The transverse-field Ising model on a square trapezohedron, at Γ = 3

With Pauli matrices on 10 sites, H = C − Γ Σ Xᵢ and C = Σ J ZᵢZⱼ over 16 bonds:
J = 2 on 1–9, 2–10, 3–9, 4–10, 5–9, 6–10, 7–9, 8–10
J = −1 on 1–2, 1–8, 2–3, 3–4, 4–5, 5–6, 6–7, 7–8
Bound the lowest energy E₀.

Bounds are rounded outwards (lower ones down, upper ones up), and the values g(b) are rounded down before they are summed. Errors come from the printed bounds.

C is least, −24, in 2 configurations, such as {1…8} down. So −24 − 10×3 = −54 ≤ E₀ ≤ −30, the energy with every X = 1. Give each site half of its bonds' energy, of size at most ½Σ|J|. Xᵢ anticommutes with that, so E₀ ≥ −8×√(3² + 2²) − 2×√(3² + 4²) ≥ −38.845.

No off-diagonal element is positive, so E₀ ≥ min Hψ/ψ over configurations, for any ψ > 0 (Barta). Take ψ = r^(C/2) with r = 0.8622. If flipping site i raises C by 2bᵢ, then Hψ/ψ = Σ g(bᵢ) with g(b) = −b/2 − 3×0.8622ᵇ, which is at least −4.917 at b = 8, −3.658 at 4, −3.231 at 2, −3 at 0, −3.036 at −2, −3.429 at −4, −5.824 at −8. The worst configuration at each value of C:
C | configurations | down spins of the worst | Hψ/ψ
−24 | 2 | {1…8} | 2g(8) + 8g(4) ≥ −39.098
−16 | 16 | {1…7} | g(8) + 6g(4) + 2g(2) + g(−4) ≥ −36.756
−12 | 16 | {1…6} | 6g(4) + 2g(2) + 2g(−2) ≥ −34.482
−8 | 150 | {9} | g(8) + 4g(4) + 4g(0) + g(−8) ≥ −37.373
−4 | 208 | {1,2,3,4,6} | 3g(4) + 2g(2) + 2g(0) + 2g(−2) + g(−4) ≥ −32.937
0 | 240 | {1,9} | 4g(4) + 2g(0) + 2g(−2) + g(−4) + g(−8) ≥ −35.957
4 | 208 | {1,2,4,6} | g(4) + 2g(2) + 2g(0) + 2g(−2) + 3g(−4) ≥ −32.479
8 | 150 | {1,3,5,7} | g(8) + 4g(0) + 4g(−4) + g(−8) ≥ −36.457
12 | 16 | {1,3,5,6,9} | 2g(2) + 2g(−2) + 6g(−4) ≥ −33.108
16 | 16 | {1,3,5,9} | g(4) + 2g(−2) + 6g(−4) + g(−8) ≥ −36.128
24 | 2 | {1,3,5,7,9} | 8g(−4) + 2g(−8) ≥ −39.08
So Barta's bound is E₀ ≥ −39.098.

The eigenvector certifies −34.53077 ≤ E₀ ≤ −34.53076. It has mean X ≈ 0.74, and weight ≈ 0.22 on the 2 minima of C. Optimized Barta and Rayleigh bounds, with sizes counted after symmetry, and errors from that upper end relative to the 4.53076 that it gains below −30:
  log ψ ∝ C (1 parameter): −39.093 (101%) and −34.031 (11%)
  a weight per bond (2 parameters): −38.620 (90%) and −34.053 (11%)
  + ZᵢZⱼ at distance 2 (5 parameters): −35.865 (29%) and −34.451 (1.8%)
  + all ZᵢZⱼ (7 parameters): −35.399 (19%) and −34.484 (1.0%)
  + any function of each bᵢ (10 parameters): −34.936 (8.9%) and −34.510 (0.46%)
Minimizing ⟨H⟩ subject only to ⟨O†O⟩ ≥ 0 needs no enumeration. It gives −35.163 (14%; 23 moments) with O spanned by 1 and single Paulis, −35.163 (14%; 40 moments) with bond ZZ too and −34.606 (1.7%; 202 moments, 0.3 s) with all bond strings.

The two simple lower bounds at other fields, each retuned:
Γ | anticommutation ≥ | r | Barta ≥ | E₀ ≤
0.25 | −24.15 | 0.6 | −24.27 | −24.07
1 | −26.14 | 0.736 | −26.52 | −25.12
10 | −103.13 | 0.9519 | −103.17 | −101.01